NH₂⁸⁺ as an isosceles triangle: a lower bound from the local energy of a combination of Slater functions

An electron moves around these fixed nuclei, with positions (x, y, z) in bohr:
  1: charge 7 at (0, 0, 0)
  2: charge 1 at (−0.27, −0.23, 0)
  3: charge 1 at (0.27, −0.23, 0)
E is the ground-state energy. In atomic units, without the constant repulsion between the nuclei, H = −∇²/2 + V, where V is the sum over the nuclei of −(charge)/(distance from the nucleus). Write Δ for ∇².
A variational calculation with many Gaussians gives E ≈ −30.079 (computed). The task is to prove a lower bound without a basis set.

Terms that are alike share a coefficient, and are written as sums:
  Σ is over all the nuclei
  Σ_A is over nucleus 1
  Σ_B is over nuclei 2 and 3
  Σ_K is over the pairs (1, 2) and (1, 3), 0.35 apart
  Σ_L is over the pair (2, 3), 0.54 apart
Inside a sum, a is the electron's distance from the first nucleus and b from the second. So |∇a| = 1 and Δa = 2/a, and c = ∇a·∇b is the cosine of the angle between the directions to the two nuclei. Also r² = x² + y² + z².

For a positive function P, which may have cusps but no kink across a surface, the local energy of φ = P is
  W = Hφ/φ = V − ΔP/(2P).
For any state ψ, integration by parts gives ⟨ψ|H − W|ψ⟩ = ∫|∇ψ − ψ∇φ/φ|²/2 ≥ 0, so E ≥ inf W (Barta's inequality). If P is a linear combination of fixed functions, W ≥ a given bound is one linear constraint on the coefficients for each point, so the best bound comes from linear programs, and needs no integrals. Only a few constraints are active. Adding a multiple of f to P changes W at the rate ((V − W)f − Δf/2)/P. The sum of these rates, weighted by the active constraints' Lagrange multipliers, is the rate at which the best bound starts to change, so it gives the coefficient's sign. The exception is an f that outgrows P far away, as a negative coefficient would then make P negative. Limits are for ε → 0⁺. Where W diverges, the constraint is that its leading coefficient is not negative, and the rates are those of that coefficient. The rates use the printed coefficients. Multipliers and optimized values are only computed. The multipliers add up to 1, apart from those where W diverges, and negligible ones are left out. “Proved” means that P > 0 and W ≥ the bound were verified for all configurations by interval arithmetic on boxes, with 1/r as a coordinate far away, and with each pole bounded through its coefficient. Proved bounds are rounded down, and the gaps and their percentages come from the bounds and E as printed.

Far away, W tends to −k²/2 if P falls off as exp(−kr), so the bound can only approach E if k ≤ √(−2E) ≈ 7.76. Start with equal orbitals on all the nuclei, P = Σ(exp(−6.9a)). At a nucleus, W has a pole with coefficient 6.9/P minus the charge. For one nucleus of each kind:
  nucleus 1: P ≈ 1.173, coefficient −1.118
  nucleus 2: P ≈ 1.111, coefficient 5.211
A negative pole leaves W unbounded below, so this gives no bound.

Each new term comes from a scan of simple ones, with exponents and constants sized from the variational calculation. Every candidate in turn is added, with all the coefficients roughly optimized, and is set aside if that fails or makes them very large. One of the rest is picked by how close its bound comes to the computed E, with a penalty for a long formula. The other candidates shown are sampled afterwards, favouring those that gain, but leaving out any that beat it or nearly tie. Pairs of the candidates shown are tried too, though some may be skipped. A pair is kept only if it looks clearly better than those tried that include the term picked and have no tiny coefficient. The search also tries dropping a term that it added earlier. These tries are reported only when they are adopted.

Round 1. About 80 candidates are tried for a term βf, including these:
  f = Σ_L(exp(−3.45a − 3.45b)), Δf = Σ_L((−6.9/a − 6.9/b + 23.805(1 + c)) exp(−3.45a − 3.45b)).
  f = Σ_L(ab exp(−5a − 5b)), Δf = Σ_L((2a/b + 2b/a − 10a(2 + c) − 10b(2 + c) + 2c + 50ab(1 + c)) exp(−5a − 5b)).
  f = Σ_A(exp(−10a)), Δf = Σ_A((100 − 20/a) exp(−10a)).
  f = Σ_B(a² exp(−10a)), Δf = Σ_B((6 − 60a + 100a²) exp(−10a)).
  f = Σ_K((a − b) exp(−6.9a)), Δf = Σ_K((2/a − 13.8(a − b)/a − 2/b + 13.8(c − 1) + 47.61(a − b)) exp(−6.9a)).
  f = Σ_B(exp(−6.9a)), Δf = Σ_B((47.61 − 13.8/a) exp(−6.9a)).
With all the coefficients optimized again:
  f | best β | bound
  Σ_L(exp(−3.45a − 3.45b)) | −2.2 | −126
  Σ_L(ab exp(−5a − 5b)) | no bound
  Σ_A(exp(−10a)) | 2.7 | −39
  Σ_B(a² exp(−10a)) | no bound
  Σ_K((a − b) exp(−6.9a)) | −0.96 | −47
  Σ_B(exp(−6.9a)) | no bound
Keep Σ_A(exp(−10a)), so that P = Σ(exp(−6.9a)) + β Σ_A(exp(−10a)).
With β = 3, E ≥ −39.5 is proved, which leaves a gap of 9.4 to the computed E.
At the optimum, the active constraint is:
  (1) (0, −0.17, 0), 0.17 from nucleus 1: multiplier 1

Round 2. About 80 candidates are tried for a term γf, including these:
  f = exp(−10√(0.1 + r²)), Δf = (100r²/(0.1 + r²) + 10r²/((0.1 + r²)√(0.1 + r²)) − 30/√(0.1 + r²)) exp(−10√(0.1 + r²)).
  f = Σ_L((a² − b²) exp(−10a) + (b² − a²) exp(−10b)), Δf = Σ_L((−60a + 20b²/a + 100a² − 100b² + 40bc) exp(−10a) + (20a²/b − 60b − 100a² + 40ac + 100b²) exp(−10b)).
  f = Σ_B(exp(−6.9a)).
  f = Σ_B(exp(−10a)), Δf = Σ_B((100 − 20/a) exp(−10a)).
  f = Σ_K(exp(−3.45a − 3.45b)/(a + b)), Δf = Σ_K((−6.9/(a(a + b)) − 6.9/(b(a + b)) + 23.805(1 + c)/(a + b) − 2/(a(a + b)²) − 2/(b(a + b)²) + 13.8(1 + c)/(a + b)² + 4(1 + c)/(a + b)³) exp(−3.45a − 3.45b)).
With all the coefficients optimized again:
  f | rate at (1) | best γ | bound
  exp(−10√(0.1 + r²)) | 0.44 | 18 | −34.8
  Σ_L((a² − b²) exp(−10a) + (b² − a²) exp(−10b)) | 1.1 | 2.1 | −37.2
  Σ_B(exp(−6.9a)) | −2.0 | −0.95 | −32.9
  Σ_B(exp(−10a)) | −2.5 | −0.64 | −37.4
  Σ_K(exp(−3.45a − 3.45b)/(a + b)) | 13 | 0.17 | −38.1
Keep Σ_B(exp(−6.9a)), so that P = Σ(exp(−6.9a)) + β Σ_A(exp(−10a)) + γ Σ_B(exp(−6.9a)).
With γ = −0.95 and β = 0.06, E ≥ −33 is proved, which leaves a gap of 2.9.
At the optimum, the active constraints are:
  (1) (0.125, −0.145, 0), 0.17 from nucleus 3: multiplier 1
  (2) (ε, 0, 0), on nucleus 1: the coefficient of 1/ε in W, multiplier 1.7

Round 3. So far k = 6.9. Try other values in P = Σ(exp(−ka)) + β Σ_A(exp(−10a)) + γ Σ_B(exp(−ka)), optimizing the coefficients for each:
  k = 5.5: −34.28
  k = 6.2: −33.31
  k = 6.7: −32.97
  k = 6.9: −32.95
  k = 7.2: −32.96
  k = 7.7: −33.09
So k stays at 6.9.

Round 4. About 70 candidates are tried for a term δf, including these:
  f = Σ_K(exp(−5.52a − 1.38b)), Δf = Σ_K((−11.04/a − 2.76/b + 1.9044(17 + 8c)) exp(−5.52a − 1.38b)).
  f = Σ_K((b − a) exp(−6.9b)), Δf = Σ_K((−2/a + 2/b − 13.8(b − a)/b + 13.8(c − 1) + 47.61(b − a)) exp(−6.9b)).
  f = Σ_L(exp(−6.9a − 3.45b) + exp(−3.45a − 6.9b)), Δf = Σ_L((−13.8/a − 6.9/b + 11.9025(5 + 4c)) exp(−6.9a − 3.45b) + (−6.9/a − 13.8/b + 11.9025(5 + 4c)) exp(−3.45a − 6.9b)).
  f = Σ_K(exp(−6.9a)/(0.5 + b)), Δf = Σ_K((−13.8/(a(0.5 + b)) + 47.61/(0.5 + b) − 2/(b(0.5 + b)²) + 13.8c/(0.5 + b)² + 2/(0.5 + b)³) exp(−6.9a)).
With all the coefficients optimized again:
  f | rates at (1), (2) | weighted sum | best δ | bound
  Σ_K(exp(−5.52a − 1.38b)) | 15, −1.7 | 12 | 0.29 | −31.02
  Σ_K((b − a) exp(−6.9b)) | 14, −0.24 | 14 | 0.065 | −32.14
  Σ_L(exp(−6.9a − 3.45b) + exp(−3.45a − 6.9b)) | 8.3, −0.33 | 7.7 | 0.23 | −32.12
  Σ_K(exp(−6.9a)/(0.5 + b)) | 21, −0.26 | 21 | 0.23 | −31.26
Keep Σ_K(exp(−5.52a − 1.38b)), so that P = Σ(exp(−6.9a)) + β Σ_A(exp(−10a)) + γ Σ_B(exp(−6.9a)) + δ Σ_K(exp(−5.52a − 1.38b)).
With δ = 0.3, γ = −0.97 and β = 0.35, E ≥ −31.04 is proved, which leaves a gap of 0.96.
At the optimum, the active constraints are:
  (1) (0, 0.1, 0), 0.10 from nucleus 1: multiplier 0.61
  (2) (0.143, −0.164, 0), 0.14 from nucleus 3: multiplier 0.39

Round 5. About 70 candidates are tried for a term ηf, including these:
  f = Σ_K((a − b) exp(−6.9a)).
  f = Σ_A(a exp(−10a)), Δf = Σ_A((2/a − 40 + 100a) exp(−10a)).
  f = exp(−10√(0.03 + r²)), Δf = (100r²/(0.03 + r²) + 10r²/((0.03 + r²)√(0.03 + r²)) − 30/√(0.03 + r²)) exp(−10√(0.03 + r²)).
  f = Σ_L(exp(−6.9b)/(0.5 + a) + exp(−6.9a)/(0.5 + b)), Δf = Σ_L((−13.8/(a(0.5 + b)) + 47.61/(0.5 + b) − 2/(b(0.5 + b)²) + 13.8c/(0.5 + b)² + 2/(0.5 + b)³) exp(−6.9a) + (−13.8/(b(0.5 + a)) + 47.61/(0.5 + a) − 2/(a(0.5 + a)²) + 13.8c/(0.5 + a)² + 2/(0.5 + a)³) exp(−6.9b)).
  f = Σ_B(exp(−20a)), Δf = Σ_B((400 − 40/a) exp(−20a)).
With all the coefficients optimized again:
  f | rates at (1), (2) | weighted sum | best η | bound
  Σ_K((a − b) exp(−6.9a)) | −8.0, 9.5 | −1.2 | −0.081 | −30.96
  Σ_A(a exp(−10a)) | 0.28, 0.63 | 0.42 | 2.1 | −30.55
  exp(−10√(0.03 + r²)) | 2.1, 0.28 | 1.4 | 0.52 | −30.62
  Σ_L(exp(−6.9b)/(0.5 + a) + exp(−6.9a)/(0.5 + b)) | −7.1, 21 | 3.9 | 0.053 | −30.90
  Σ_B(exp(−20a)) | −0.094, −10 | −4.0 | −0.0037 | −31.00
Keep Σ_A(a exp(−10a)), so that P = Σ(exp(−6.9a)) + β Σ_A(exp(−10a)) + γ Σ_B(exp(−6.9a)) + δ Σ_K(exp(−5.52a − 1.38b)) + η Σ_A(a exp(−10a)).
With η = 2, δ = 0.61, γ = −0.954 and β = 1.09, E ≥ −30.57 is proved, which leaves a gap of 0.49.
At the optimum, the active constraints are:
  (1) (0, 0.14, 0), 0.14 from nucleus 1: multiplier 0.55
  (2) (0.09, −0.25, 0), 0.18 from nucleus 3: multiplier 0.45
  (3) (ε, 0, 0), on nucleus 1: the coefficient of 1/ε in W, multiplier 1.3

Round 6. About 70 candidates are tried for a term ζf, including these:
  f = y exp(−6.9√(0.03 + r²))/(0.03 + r²), Δf = (−34.5y/((0.03 + r²)√(0.03 + r²)) − 10y/(0.03 + r²)² + 47.61r²y/(0.03 + r²)² + 34.5r²y/((0.03 + r²)²√(0.03 + r²)) + 8r²y/(0.03 + r²)³) exp(−6.9√(0.03 + r²)).
  f = Σ_B(a² exp(−20a)), Δf = Σ_B((6 − 120a + 400a²) exp(−20a)).
  f = Σ_K((a² − b²) exp(−20a)), Δf = Σ_K((−120a + 40b²/a + 400a² − 400b² + 80bc) exp(−20a)).
  f = z² exp(−6.9√(0.1 + r²))/(0.1 + r²), Δf = (2/(0.1 + r²) − 48.3z²/((0.1 + r²)√(0.1 + r²)) − 14z²/(0.1 + r²)² + 47.61r²z²/(0.1 + r²)² + 34.5r²z²/((0.1 + r²)²√(0.1 + r²)) + 8r²z²/(0.1 + r²)³) exp(−6.9√(0.1 + r²)).
  f = Σ_L(exp(−3.45a − 3.45b)).
With all the coefficients optimized again:
  f | rates at (1), (2), (3) | weighted sum | best ζ | bound
  y exp(−6.9√(0.03 + r²))/(0.03 + r²) | 49, −9.9, 0 | 22 | 0.0095 | −30.43
  Σ_B(a² exp(−20a)) | −0.0046, 0.053, −0.00051 | 0.021 | 0.78 | −30.54
  Σ_K((a² − b²) exp(−20a)) | 0.74, 0.20, −1.1 | −0.93 | −0.25 | −30.41
  z² exp(−6.9√(0.1 + r²))/(0.1 + r²) | −0.75, −0.70, 0 | −0.73 | −0.074 | −30.51
  Σ_L(exp(−3.45a − 3.45b)) | −1.0, 7.7, −0.21 | 2.6 | 0.056 | −30.46
Keep Σ_K((a² − b²) exp(−20a)), so that P = Σ(exp(−6.9a)) + β Σ_A(exp(−10a)) + γ Σ_B(exp(−6.9a)) + δ Σ_K(exp(−5.52a − 1.38b)) + η Σ_A(a exp(−10a)) + ζ Σ_K((a² − b²) exp(−20a)).
With ζ = −0.25, η = 3.3, δ = 0.75, γ = −0.95 and β = 1.385, E ≥ −30.42 is proved, which leaves a gap of 0.34.

In all, P = Σ(exp(−6.9a)) + 1.385 Σ_A(exp(−10a)) − 0.95 Σ_B(exp(−6.9a)) + 0.75 Σ_K(exp(−5.52a − 1.38b)) + 3.3 Σ_A(a exp(−10a)) − 0.25 Σ_K((a² − b²) exp(−20a))
gives E ≥ −30.42. The gap is 1.1% of the binding energy, −E.